Two electrons on a ring with a barrier

Two electrons (ħ = m = 1) move in the continuum on a ring of circumference 8, with −4 ≤ x ≤ 4, in the potential v(x) = 0.2χ[−0.25, 0.25], where χ is 1 on its interval and 0 elsewhere. They have the softened Coulomb repulsion w(r) = 1/√(r² + 0.25) along the chord r = (8/π)|sin(πΔx/8)|. E is the lowest singlet without flux. What does a flux Φ of half a quantum do?

Bounds, including those on w and one-electron levels, are rounded outwards (lower ones down, upper ones up). Gaps come from the printed numbers.

The lowest one-electron levels are:
Φ | orbital | free wavenumber | energy to first order in v | certified at least
0 | 1 | 0 | 0 + 0.013 | 0.011
0 | 2, 3 | ±(1/4)π | 0.308 + 0.013 ± 0.012 | 0.308, 0.332
½ | 1, 2 | ±(1/8)π | 0.077 + 0.013 ± 0.012 | 0.077, 0.100
Dropping w gives E ≥ 2 × 0.011 = 0.022, and w ≥ w(8/π) ≥ 0.385 raises that to 0.407.

A preliminary trial state gives E ≤ 0.61. Bazley's inequality w ≥ P[P(w + c)⁻¹P]⁻¹P − c holds for any projection P and shift c > 0. If P keeps the orbital products with energy under the cutoff 0.61 + c, all others stay at or above 0.61, and a finite matrix gives the bound. For the orbitals (1,1) alone, ⟨w⟩ ≈ 0.752 would become 1/0.7429 − 0.7 ≈ 0.646 at c = 0.7. The cutoff 1.31 keeps eight singlets and gives 0.608. The final trial state's main configurations in the first eight orbitals have these uncertified weights.
orbitals | energy | in that matrix's lowest state | in the final trial state
(1,1) | 2 × 0.011 = 0.022 | 0.8592 | 0.8529
(2,2) | 2 × 0.308 = 0.616 | 0.0765 | 0.0797
(3,3) | 2 × 0.332 = 0.664 | 0.0607 | 0.0634
(1,3) | 0.011 + 0.332 = 0.343 | 0.0036 | 0.0037
all others | – | under 0.0005 | 0.0003

Rayleigh–Ritz gives upper bounds, and gaps are relative to w's effect, 0.587.
c | cutoff | states | lower | upper | gap | time
0.7 | 1.31 | 8 | 0.6082 | 0.6106 | 0.41% | 40 ms
3 | 3.61 | 21 | 0.60930 | 0.60963 | 0.056% | 40 ms
10 | 10.61 | 59 | 0.609440 | 0.609459 | 0.0032% | 50 ms
So 0.609440 ≤ E ≤ 0.609459. The trial state has ⟨w⟩ ≈ 0.497 and largest natural occupations 1.711, 0.159, 0.128, under 0.001.

The same method encloses the other states.
state | bound without w | main orbitals and weight | lower | upper | minus E
lowest triplet at Φ = 0 | 0.319 | (1,2), 99% | 0.781966 | 0.781985 | [0.172507, 0.172545]
lowest singlet at Φ = ½ | 0.154 | (1,1), 47% | 0.751864 | 0.751882 | [0.142405, 0.142442]
lowest triplet at Φ = ½ | 0.177 | (1,2), 99% | 0.641340 | 0.641360 | [0.031881, 0.031920]
The flux raises the ground state by between 0.031881 and 0.031920. The ground state is a singlet at Φ = 0 and a triplet at Φ = ½.

Other repulsions give:
w | ground state at Φ = 0 | at Φ = ½ | shift
0.1/√(r² + 0.25) | singlet [0.09496, 0.09497] | triplet [0.22510, 0.22511] | [0.13013, 0.13015]
0.25/√(r² + 0.25) | singlet [0.19548, 0.19549] | triplet [0.29577, 0.29578] | [0.10028, 0.10030]
0.5/√(r² + 0.25) | singlet [0.34590, 0.34591] | triplet [0.41228, 0.41230] | [0.06637, 0.06640]
1.5/√(r² + 0.25) | singlet [0.84924, 0.84925] | triplet [0.86620, 0.86621] | [0.01695, 0.01697]